An electron in a hexagonal nanocrystal with 18 facets

In nm, the crystal is cut out by x ≤ 4, x − z ≤ 5 and x + z ≤ 4, with their images under rotations by 60° about z. Bound the lowest eigenvalue λ of the continuum −∇² with hard walls, and the confinement energy 38.1λ/m meV for an effective mass of m = 0.25 electron masses.

Bounds are rounded outwards (lower ones down, upper ones up). Gaps, percentages and energies in meV come from the printed bounds.

facet | copies | corners | area | distance from (0, 0, −1/2) | copies×area/distance
x = 4 | 6 | (4, −4√3/3, −1), (4, 4√3/3, −1), (4, 4√3/3, 0), (4, −4√3/3, 0) | 8√3/3 | 4 | 4√3
x − z = 5 | 6 | (0, 0, −5), (4, 4√3/3, −1), (4, −4√3/3, −1) | 16√6/3 | 9√2/4 | 128√3/9
x + z = 4 | 6 | (4, −4√3/3, 0), (4, 4√3/3, 0), (0, 0, 4) | 16√6/3 | 9√2/4 | 128√3/9

The volume is 64√3/3 + 48√3 + 48√3 = 352√3/3, and a ball of that volume has a lower level (Faber–Krahn), so λ ≥ 0.7419. A trial state that is constant on scaled copies of the surface gives λ ≤ π²Σ(area/distance)/(3×volume) ≈ π²×56.195/(3×203.23), at most 0.9097.

The section at height z has the area S = 50√3 + 20√3 z + 2√3 z² for −5 ≤ z ≤ −1, 32√3 for −1 ≤ z ≤ 0 and 32√3 − 16√3 z + 2√3 z² for 0 ≤ z ≤ 4. By Faber–Krahn in the plane it costs at least V = (2.4048255…)²π/S, so the lowest level of −f″ + Vf is a lower bound. With each slab's least V, integrate −f″ + Vf = 0.631f downwards from f(4) = 0:

down to z | largest S | V ≥ | −f′/f
3.5 | 0.8660 | 20.9 | 4.60
3 | 3.464 | 5.24 | 2.34
2.5 | 7.794 | 2.33 | 1.52
2 | 13.86 | 1.31 | 1.07
1.5 | 21.65 | 0.839 | 0.769
1 | 31.18 | 0.582 | 0.537
0.5 | 42.44 | 0.428 | 0.341
0 | 55.43 | 0.327 | 0.157
−0.5 | 55.43 | 0.327 | 0.0011
−1 | 55.43 | 0.327 | −0.155
−1.5 | 55.43 | 0.327 | −0.338
−2 | 42.44 | 0.428 | −0.532
−2.5 | 31.18 | 0.582 | −0.760
−3 | 21.65 | 0.839 | −1.05
−3.5 | 13.86 | 1.31 | −1.45
−4 | 7.794 | 2.33 | −1.92
−4.5 | 3.464 | 5.24 | −0.761
−5 | 0.8660 | 20.9 | 4.36

With no node, λ ≥ 0.631. Among states even under x → −x and y → −y, Liu's Crouzeix–Raviart bound (10566 faces) puts the first two levels above 0.741 and 1.49. Given the second, Lehmann–Goerisch turns each Ritz upper bound into a lower one, here with polynomials on 78 tetrahedra:

degree | functions | lower | upper | gap/upper | time
2 | 101 | 0.781 | 0.820 | 4.8% | 10 ms
3 | 342 | 0.8006 | 0.8030 | 0.30% | 30 ms
4 | 814 | 0.80173 | 0.80219 | 0.057% | 0.1 s
6 | 2763 | 0.801977 | 0.802042 | 0.0081% | 0.6 s

With 0.801977 ≤ λ ≤ 0.802042, the energy is 122.221 to 122.232 meV, of which Faber–Krahn proves 93% and the slices 79%. The lowest level that is odd under x → −x lies in [1.5534, 1.5548], by the same method, so it is 114.50 to 114.74 meV higher.